Diffusion coefficient of a generalized exclusion process with up to 3 particles a site

Each site of an infinite chain holds 0 to 3 particles. Strings of adjacent sites change at these rates:
10 ⇌ 01: 3 both ways
11 ⇌ 02: 3 both ways
12 ⇌ 03: 2 forward, 1 back
20 ⇌ 11: 3 both ways
21 ⇌ 12: 2 both ways
22 ⇌ 13: 2 forward, 1 back
30 ⇌ 21: 1 forward, 2 back
31 ⇌ 22: 1 forward, 2 back
32 ⇌ 23: 2 both ways
In equilibrium the sites are independent, and 0, 1, 2, 3 have probabilities 1/5, 1/5, 1/5, 2/5. Particles are conserved, so there is no gap: if nothing else is conserved, hydrodynamics predicts that a wave of small wave number k relaxes at the rate Dk². Bound the Green–Kubo coefficient D.

Bounds are rounded outwards (lower ones down, upper ones up). Percentages come from the printed bounds, and the one after “at least” is rounded down.

The density is 9/5, and the particle number's variance per site is χ = 34/25. By the Varadhan–Spohn formula, Dχ is the infimum of ΣPc(d + δG)². The sum is over the forward moves, of probability P, rate c and particle displacement d, and δG is the change in any weighted count G of local patterns. G = 0 gives Dχ ≤ (1/25)(3) + (1/25)(3) + (1/25)(2) + (1/25)(3) + (1/25)(2) + (1/25)(2) + (2/25) + (2/25) + (2/25)(2) = 23/25, so D ≤ 23/34.

Upper bounds. Let N count a pattern, with * for any site. Scaling one count optimally removes b²/A, where b = ΣPc·d·δG and A = ΣPc·δG². For G = N(23) − N(32), the flux Pc splits by (d, δG) as (1, −1): 96/625, (1, 0): 307/625, (1, 1): 148/625, (1, 2): 24/625. The distinct gains from a pattern of up to 2 sites that contains no 0, alone or less its mirror image:
G | b | A | D ≤
N(12) | 2/125 | 208/625 | 0.6760
N(13) | 4/125 | 48/125 | 0.6746
N(23) | 2/25 | 178/625 | 0.6600
N(12) − N(21) | 4/125 | 358/625 | 0.6752
N(13) − N(31) | 8/125 | 72/125 | 0.6713
N(23) − N(32) | 4/25 | 68/125 | 0.6419
Together, N(23) − N(32) and N(13) − N(31) have A = [[340,−216], [−216,360]]/625 and b = (4/25, 8/125). The weights −A⁻¹b = (−155/263, −0.465) remove b·A⁻¹b, and give D ≤ 0.5853.

Lower bounds. Take other reversible rates a, of either sign, on the same moves, such that forward minus backward rates in a window equal h(window less its last site) − h(window less its first). Then ΣPa·δG = 0 for every G, and Cauchy–Schwarz gives Dχ ≥ (ΣPad)²/Σ(Pa²/c).
With each rule padded to 2 sites, take a = 1 for 10→01, 1 for 11→02, 4 for 12→03, 1 for 20→11, 4 for 21→12, 2 for 22→13, 2 for 30→21, 1 for 31→22, 1 for 32→23. Then h = [1] + [2] + 2[3], where brackets test a pattern. So Dχ ≥ (21/25)²/(6/5), and D ≥ 147/340.

Optimizing over all patterns, or all such rates, within a window:
sites | independent choices of a | D ≥ | D ≤ | seconds
2 | 3 | 0.4327 | 0.5851 | 0.01
3 | 3 | 0.4327 | 0.5783 | 0.07
4 | 24 | 0.5560 | 0.5771 | 1
5 | 78 | 0.5605 | – | 1

So 0.5605 ≤ D ≤ 0.5771, a width of 2.9% of the upper bound. The uncorrelated estimate G = 0 is too high by at least 17%. With the same rates at other densities (a on 4 sites, G on 3):
density | bound from G = 0 | D ≥ | D ≤
105/821 | 2.217 | 2.206 | 2.210
21/41 | 1.231 | 1.150 | 1.173
183/67 | 0.9022 | 0.8665 | 0.8713
4545/1549 | 1.447 | 1.442 | 1.444